The saturation field of a Heisenberg magnet on an infinite decorated chain of four sites per cell

Site i has spin sᵢ and spin vector Sᵢ (ħ = 1). H is the sum of h over all shifts of the site numbers by multiples of 4. When −BΣᵢ Sᵢᶻ is added, the fully polarized state is a ground state exactly when B ≥ B*. Enclose B* for
  (a) h = S₁·S₂ + 2S₁·S₃ + 2S₂·S₃ + S₂·S₅ + 2S₃·S₄ + 3S₃·S₅ + 2S₃·S₇ + 2S₄·S₈, with all spins 1
  (b) h = S₁·S₂ + S₁·S₃ + S₂·S₃ + S₂·S₅ + S₃·S₄ + S₃·S₅ + S₃·S₇ + S₄·S₈, with spin 1/2 on sites 1 and 4; 1 on sites 2 and 3
  (c) h = S₁·S₂ + S₁·S₃ + S₂·S₃ + S₂·S₅ + S₃·S₄ + S₃·S₅ + S₃·S₇ + S₄·S₈, with spin 3/2 on sites 1 and 3; 1/2 on sites 2 and 4
  (d) h = S₁·S₂ + S₁·S₃ + S₂·S₃ + S₂·S₅ + S₃·S₄ + S₃·S₅ + S₃·S₇ + S₄·S₈, with spin 3/2 on sites 1, 3 and 4; 1/2 on site 2

Bounds are rounded outwards (lower ones down, upper ones up). Percentages come from the rounded numbers as printed.

(a) Put nᵢ = sᵢ − Sᵢᶻ ≥ 0 and let J be the couplings. Counted from the polarized state, the energy is Σ Jnᵢnⱼ + Σ (B − Σⱼ Jsⱼ)nᵢ plus the transverse exchange. With |A|² = A†A, that exchange is the cross part of W/2, where
  W = |S₁⁺ + S₂⁺|² + (5/12)|4S₂⁺ + S₃⁺|² + (1/2)|S₃⁺ + 4S₄⁺|² + (1/6)|S₃⁺ + 4S₅⁺|² + 2|S₄⁺ + S₈⁺|² + (1/9)|3S₂⁺ + S₃⁺ + 3S₅⁺|² + 2|S₃⁺ + S₅⁺ + S₇⁺|² + translates.
The rest of W is Σ κᵢSᵢ⁻Sᵢ⁺, and Sᵢ⁻Sᵢ⁺ = nᵢ(2sᵢ + 1 − nᵢ) ≤ 2sᵢnᵢ. Both W and Σ Jnᵢnⱼ are nonnegative and can be dropped. So no number of flips lowers the energy once B ≥ Σⱼ Jsⱼ + κᵢsᵢ at every site:
site | Σⱼ Jsⱼ | κᵢ | field
1 | 7 | 1 + 8/3 + 1 + 2 = 20/3 | 41/3
2 | 4 | 1 + 20/3 + 1 = 26/3 | 38/3
3 | 13 | 5/12 + 1/2 + 1/6 + 1/9 + 2 + 2 = 187/36 | 655/36
4 | 6 | 8 + 2 + 2 = 12 | 18
So B* ≤ 655/36.

One magnon, made by Σ uᵢSᵢ⁻, lowers the energy if B < Σ Jsᵢsⱼ(uᵢ − uⱼ)²/Σ sᵢuᵢ². With u = (1, −1, 8, −2), changing sign from cell to cell,
  B* ≥ [2² + 2·7² + 5·9² + 2·10² + 2·16² + 2·4²]/[2·1² + 8² + 2²] = 1251/70 ≥ 17.8714.

Hence 17.8714 ≤ B* ≤ 18.1945, a gap of 1.8% of the lower bound.

(b) Now
  W = (1/2)|2S₁⁺ + S₂⁺|² + (1/4)|4S₂⁺ + S₃⁺|² + (1/2)|S₂⁺ + 2S₅⁺|² + (1/4)|S₃⁺ + 4S₄⁺|² + |S₄⁺ + S₈⁺|² + |S₃⁺ + S₅⁺ + S₇⁺|² + translates.
It is enough that B reach these fields:
site | Σⱼ Jsⱼ | κᵢ | field
1 | 4 | 2 + 2 + 1 = 5 | 13/2
2 | 2 | 1/2 + 4 + 1/2 = 5 | 7
3 | 9/2 | 1/4 + 1/4 + 1 + 1 = 5/2 | 7
4 | 2 | 4 + 1 + 1 = 6 | 5
So B* ≤ 7.

With u = (0, −1, 4, −1), changing sign from cell to cell,
  B* ≥ [1² + 4² + (3/2)·5² + 8² + (1/4)·2²]/[(3/2)·1² + 4²] = 239/35 ≥ 6.8285.

Hence 6.8285 ≤ B* ≤ 7, a gap of 2.5% of the lower bound.

(c) Now
  W = |S₁⁺ + S₂⁺|² + (1/4)|4S₂⁺ + S₃⁺|² + |S₂⁺ + S₅⁺|² + (1/4)|S₃⁺ + 4S₄⁺|² + |S₄⁺ + S₈⁺|² + |S₃⁺ + S₅⁺ + S₇⁺|² + translates.
It is enough that B reach these fields:
site | Σⱼ Jsⱼ | κᵢ | field
1 | 4 | 1 + 1 + 1 = 3 | 17/2
2 | 9/2 | 1 + 4 + 1 = 6 | 15/2
3 | 7 | 1/4 + 1/4 + 1 + 1 = 5/2 | 43/4
4 | 5/2 | 4 + 1 + 1 = 6 | 11/2
So B* ≤ 43/4.

With u = (0, −1, 4, −1), changing sign from cell to cell,
  B* ≥ [(3/2)·1² + (9/2)·4² + (3/2)·5² + (9/4)·8² + (1/4)·2²]/[1² + (3/2)·4²] = 10.24.

Hence 10.24 ≤ B* ≤ 10.75, a gap of 5.0% of the lower bound.

(d) Now
  W = |S₁⁺ + S₂⁺|² + (1/4)|4S₂⁺ + S₃⁺|² + |S₂⁺ + S₅⁺|² + (1/28)|S₃⁺ + 2S₄⁺|² + (13/42)|S₃⁺ + 3S₄⁺|² + |S₄⁺ + S₈⁺|² + |S₃⁺ + S₅⁺ + S₇⁺|² + translates.
It is enough that B reach these fields:
site | Σⱼ Jsⱼ | κᵢ | field
1 | 4 | 1 + 1 + 1 = 3 | 17/2
2 | 9/2 | 1 + 4 + 1 = 6 | 15/2
3 | 8 | 1/4 + 1/28 + 13/42 + 1 + 1 = 109/42 | 333/28
4 | 9/2 | 1/7 + 39/14 + 1 + 1 = 69/14 | 333/28
So B* ≤ 333/28.

With u = (0, −1, 5, −2), changing sign from cell to cell,
  B* ≥ [(3/2)·1² + (9/2)·5² + (3/4)·6² + (9/4)·7² + (9/4)·10² + (9/4)·4²]/[(1/2)·1² + (3/2)·5² + (3/2)·2²] = 2049/176 ≥ 11.6420.

Hence 11.6420 ≤ B* ≤ 11.8929, a gap of 2.2% of the lower bound.